Consistent marginals for the spin-1 Heisenberg bond-alternating chain with biquadratic exchange

Each cell n ∈ ℤ has spins aₙ and bₙ of length 1 (ħ = 1), and

H = Σₙ [aₙ·bₙ + 0.75 bₙ·aₙ₊₁ − 2 (aₙ·bₙ)² − 1.5 (bₙ·aₙ₊₁)²].

Bound the ground-state energy per cell, e, by requiring a cluster's density matrix to look translation invariant.

Gaps and percentages come from the printed, rounded numbers.

On the consecutive sites a₁, b₁, a₂, b₂, a₃ (written a₁…a₃), sharing each term equally among its copies gives

K = (1/2) (a₁·b₁ + a₂·b₂) + (3/8) (b₁·a₂ + b₂·a₃) − (a₁·b₁)² − (a₂·b₂)² − (3/4) [(b₁·a₂)² + (b₂·a₃)²],

whose translates add up to H. The lowest sectors of K begin at −9.712 for total spin 0 (6 multiplets), −12.7385 for 1 (15) and −9.358 for 2 (15). So e ≥ −12.739 (bounds are verified and rounded outwards). Averaged over translations, the true state has the same reduced density matrix (marginal) on a₁b₁a₂ and a₂b₂a₃, and minimizing ⟨K⟩ under that condition raises the bound to −12.517. To see what matters, each row below requires one more operator to have the same mean on all its copies in the cluster. Each was picked for its gain and simplicity, from up to 13 tried at that step.

operator | copies' means in the previous optimal density matrix | e ≥ | part of the full gain so far
(aₙ·bₙ)² | 3.79, 3.24 | −12.537 | 91%
(bₙ·aₙ₊₁)² | 1.99, 2.15 | −12.521 | 98%

The multipliers of these conditions add terms that cancel between translates. Rounded, they give the certificate

K′ = 0.5 a₁·b₁ + 0.5 a₂·b₂ + 0.375 b₁·a₂ + 0.375 b₂·a₃ − 0.25 (a₁·b₁)² − 1.75 (a₂·b₂)² − (b₁·a₂)² − 0.5 (b₂·a₃)².

The lowest sectors of K′ begin at −11.354 for total spin 0, −12.526 for 1 and −11.156 for 2. So e ≥ −12.526. The last row's −12.521 uses the multipliers before rounding, and the full −12.517 uses all the conditions, in separate certificates.

Matrix-product states of bond dimension χ give e ≤ −10.580 (χ = 2), −12.236 (χ = 4), −12.356 (χ = 8) and −12.387 (χ = 16 to 32). The best product state found has −8.750, so the correlation energy is about 3.637. The table's three lower bounds impose no condition, equal means for the terms of H, and equal marginals. The gap from the third to −12.387 is given relative to the correlation energy.

best cluster tried of each length | states | no condition | terms of H | marginals | gap | time
a₁b₁a₂ | 27 | −12.972 | −12.972 | −12.972 | 16% | 0.3 s
a₁…b₂ | 81 | −12.972 | −12.972 | −12.972 | 16% | 0.05 s
a₁…a₃ | 243 | −12.739 | −12.517 | −12.517 | 3.6% | 0.1 s
a₁…b₃ | 729 | −12.685 | −12.517 | −12.517 | 3.6% | 0.2 s
a₁…a₄ | 2187 | −12.631 | −12.422 | −12.422 | 0.96% | 0.5 s
a₁…b₄ | 6561 | −12.584 | −12.422 | −12.422 | 0.96% | 10 s

Hence −12.422 ≤ e ≤ −12.387. The lower bound comes from the marginals on a₁…a₄, by a separate certificate that is not printed. On a₁…b₄, operators outside H add nothing to the digits of −12.422.

uncertified mean | optimum on 5 spins | on 8 | trial state
aₙ·bₙ | −1.774 | −1.840 | −1.883
bₙ·aₙ₊₁ | −0.659 | −0.514 | −0.422
(aₙ·bₙ)² | 3.603 | 3.709 | 3.782
(bₙ·aₙ₊₁)² | 2.027 | 1.852 | 1.750

The optimum has entropy 1.58 bits on a₁…a₃ but 1.98 on a₁b₁a₂, a drop that no translation-invariant state can have. On a₁…b₄ the drop is 0.73 bits.

With coefficient g on O = (bₙ·aₙ₊₁)², equal marginals within a₁…a₄ and freshly optimized trial states with χ ≤ 16 give:

g | e ≥ | e ≤ | product state | gap | ⟨O⟩ at the optimum | in the trial state
−0.375 | −10.5968 | −10.5955 | −6.5000 | 0.032% | 1.475 | 1.471
−0.75 | −11.1639 | −11.1602 | −7.2500 | 0.095% | 1.553 | 1.543
−1.5 | −12.422 | −12.387 | −8.750 | 0.96% | 1.852 | 1.749
−2.25 | −14.155 | −13.934 | −10.250 | 6.0% | 2.961 | 3.450
−3 | −16.728 | −16.680 | −11.750 | 0.97% | 3.703 | 3.783